Barta's bound for the Heisenberg model on a 14-site fragment of the square lattice

For 14 spins 1/2, H = Σ Sᵢ·Sⱼ over 18 bonds: the path 4–5–…–8, 1–2, 2–3, 2–6, 3–7, 5–9, 6–10, 7–11, 8–12, 9–10, 10–11, 10–13, 11–12, 11–14, 13–14. Bound the lowest energy E with total Sᶻ = 1, and the step from E to the lowest energy with Sᶻ = 2.

Bounds are rounded outwards (lower ones down, upper ones up) unless marked “about”. Errors and the step's range come from the printed bounds.

Rotating the sublattice {2,5,7,10,12,14} by π about z (Marshall) makes every exchange element −1/2, so E ≥ min Hψ/ψ for any ψ > 0 on the 3003 configurations with 6 spins down. By Lieb–Mattis the ground state has spin (8 − 6)/2 = 1, so E is its energy. If a counts antiparallel bonds, ψ = 1 has Hψ/ψ = 4.5 − a. As a is at most 18 and averages 18×2×6×8/(14×13) = 864/91, −13.5 ≤ E ≤ −4.994.

Take ψ = tᵃ with t = 1.28. Exchanging an antiparallel bond's spins adds −½t^(the change in a) to the diagonal energy. The worst configuration at each a:
a | configurations | down spins of the worst | Hψ/ψ
18 | 1 | {2,5,7,10,12,14} | −4.5 − ½(4t⁻² + 2t⁻³ + 6t⁻⁴ + 2t⁻⁵ + 4t⁻⁶) ≥ −8.061
16 | 5 | {2,5,7,10,12,13} | −3.5 − ½(t² + 6t⁻² + 2t⁻³ + 4t⁻⁴ + 2t⁻⁵ + t⁻⁶) ≥ −7.777
15 | 16 | {3,5,6,8,11,13} | −3 − ½(t + 1 + 2t⁻¹ + 4t⁻² + 6t⁻⁴ + t⁻⁶) ≥ −7.374
14 | 59 | {2,5,7,11,12,13} | −2.5 − ½(t² + 3 + t⁻¹ + 6t⁻² + 3t⁻³) ≥ −7.757
13 | 100 | {2,6,7,9,12,14} | −2 − ½(t² + t + 3 + 2t⁻¹ + 6t⁻²) ≥ −7.572
12 | 273 | {2,5,6,7,12,14} | −1.5 − ½(t⁶ + t + 3 + t⁻¹ + 6t⁻²) ≥ −8.061
11 | 412 | {3,5,6,10,12,13} | −1 − ½(3t² + t + 5 + 2t⁻¹) ≥ −7.379
10 | 573 | {2,5,6,10,12,13} | −0.5 − ½(t⁶ + 2t² + t + 5 + t⁻¹) ≥ −7.869
9 | 664 | {3,5,6,7,8,13} | −½(t⁶ + 2t² + 3t + 3) ≥ −7.258
8 | 458 | {1,4,9,10,11,12} | 0.5 − ½(2t⁴ + 4t² + t + 1) ≥ −6.602
7 | 268 | {1,9…13} | 1 − ½(t⁶ + t⁴ + t³ + 2t² + 2) ≥ −6.229
6 | 135 | {2,3,5,6,7,8} | 1.5 − ½(2t⁶ + 2t² + t + 1) ≥ −5.677
5 | 28 | {1,4,5,8,9,12} | 2 − ½(t⁵ + 3t⁴ + t²) ≥ −4.564
4 | 11 | {3,7,8,11,12,14} | 2.5 − ½(2t⁶ + t³ + t²) ≥ −3.766
So E ≥ −8.061. Raising t worsens the row a = 12, and lowering it a = 18. Numerically, those values of a hold 16% and 18% of the true state's weight.

For comparison, H is the sum of the stars of 2, 3 and 4 bonds around {2,5,7,10,12,14}, with the minima −(2 + 2)/4, −(3 + 2)/4 and −(4 + 2)/4, so E ≥ −2×1 − 2×1.25 − 2×1.5 = −7.5.

The eigenvector certifies −6.94977 ≤ E ≤ −6.94976. Barta's and Rayleigh's bounds, each optimized, with parameters counted after symmetry and errors relative to that upper end:
  tᵃ (1 parameter): −8.061 (16%) and −6.441 (7.3%)
  a factor per bond and site (16 parameters, 0.1 s): −7.430 (6.9%) and −6.762 (2.7%)
  + pairs at distance 2 (31 parameters, 0.3 s): −7.261 (4.5%) and −6.889 (0.87%)
  + all pairs (48 parameters, 0.6 s): −7.193 (3.5%) and −6.917 (0.47%)
Rayleigh's best t is about 1.430, and at its unrounded value Barta's bound is about −10.4.

With 5 spins down, such functions give [−6.458, −6.164]. So by them alone the step lies between −6.458 + 6.917 = 0.459 and −6.164 + 7.193 = 1.029. That sector's eigenvector certifies [−6.19171, −6.19170], and the two eigenvectors narrow the difference to [0.75805, 0.75807].